A ±J spin glass on the triangular lattice, repeating every 12 sites

The infinite triangular lattice consists of the integer points (x, y), with metric R² = x² + xy + y². Spins σ = ±1 have H = −Σ J σσ′, with bonds on the pairs at R² = 1. The couplings have periods (4,0) and (0,3). Counting x from 0 along each row, the rows y = 0 to 2 of a cell are abcd, efgh, ijkl. Two letters name a bond, which may cross into the next cell. Unless listed, J = 1.

Sample 1: J = −1 on ab, ae, ai, aj, bc, be, bj, bk, cg, cl, dg, eh, ei, fj, ij, il, kl.
Sample 2: J = −1 on ad, ai, bc, cg, eh, gk, il, jk.
Sample 3: J = −1 on ad, ae, be, bf, cd, di, dl, ei, el, fi, fj, gk, hl, jk, kl.
Sample 4: J = −1 on bc, be, ck, ef, fi, fj, hk, jk, kl.

Bound each sample's ground-state energy per cell, E₀, over all configurations of the infinite lattice.

Per cell, E = −S + 2W, where S is the sum of the strengths |J|, and W is that sum over the broken (positive) terms. A loop with a negative product of J is frustrated: it must break a bond. If such loops are weighted so that those through each term add to at most its strength, their total weight is at most W. Those tried here repeat no letter, and loops must close in the infinite lattice.

Sample 1 has S = 36. Its shortest candidates have 3 terms (abe, abj, adi, aij, bcf, bef, cdl, cfg, dgh, dil, efi, ehl, fgj, hkl), and the best weights give W ≥ 8. Breaking ab, ai, bc, dg, dl, ef, fg, hl in every cell would pay for these, but gives bfck no break. Allowing up to 4, 5 terms (34, 66 candidates) gives 17/2, 9.
The certificate puts weight 1 on aij, abe, bcf, dil, efi, ehl, fgj, adgh, cdhkg. So E₀ ≥ −36 + 2·9 = −18.
Setting σ = −1 only on c, e, f, i, l, and reversing all spins with each step of (0,3), breaks ab, ai, bf, cd, dg, ei, fg, hl, il, so W = 9 and E₀ = −18. The shortest loops proved 89% of W. A ground state can break terms with spare strength only at zero density, and here these are bj, bk, ck, cl, jk, kl.

Sample 2 has S = 36. Its shortest candidates have 3 terms (adh, aeh, aij, bcf, bck, bjk, cdg, cfg, dil, ehl, eil, ghk), and the best weights give W ≥ 8.
The certificate puts weight 1 on aij, adh, bjk, bcf, cdg, dil, ehl, ghk. So E₀ ≥ −36 + 2·8 = −20.
Setting σ = +1 on the whole cell breaks ad, ai, bc, cg, eh, gk, il, jk, so W = 8 and E₀ = −20. Strength is spare on ab, ae, be, ck, cl, ef, ei, fg, fi, fj, gj, kl.

Sample 3 has S = 36. Its shortest candidates have 3 terms (adh, aeh, bcf, bjk, cdg, ckl, fgj, ghk), and the best weights give W ≥ 7.
The certificate puts weight 1 on aeh, bjk, bcf, ckl, cdg, fgj, ghk. So E₀ ≥ −36 + 2·7 = −22.
Setting σ = +1 only on d, e, f, h, k breaks ah, bk, cf, ck, dg, fg, gh, so W = 7 and E₀ = −22. Strength is spare on ab, ad, ai, aj, be, dh, di, dl, ef, ei, el, fi, hl, ij, il.

Sample 4 has S = 36. Its shortest candidates have 3 terms (abe, bcf, bjk, fgj, ghk, gjk), and the best weights give W ≥ 5.
The certificate puts weight 1 on abe, bjk, bcf, fgj, ghk. So E₀ ≥ −36 + 2·5 = −26.
Setting σ = +1 only on b, f, k breaks ab, bj, cf, fg, gk, so W = 5 and E₀ = −26. Strength is spare on ad, ah, ai, aj, cd, cg, ck, cl, dg, dh, di, dl, ef, eh, ei, el, fi, hl, ij, il, kl.

All this took 0.3 s, with the cell's loops already listed.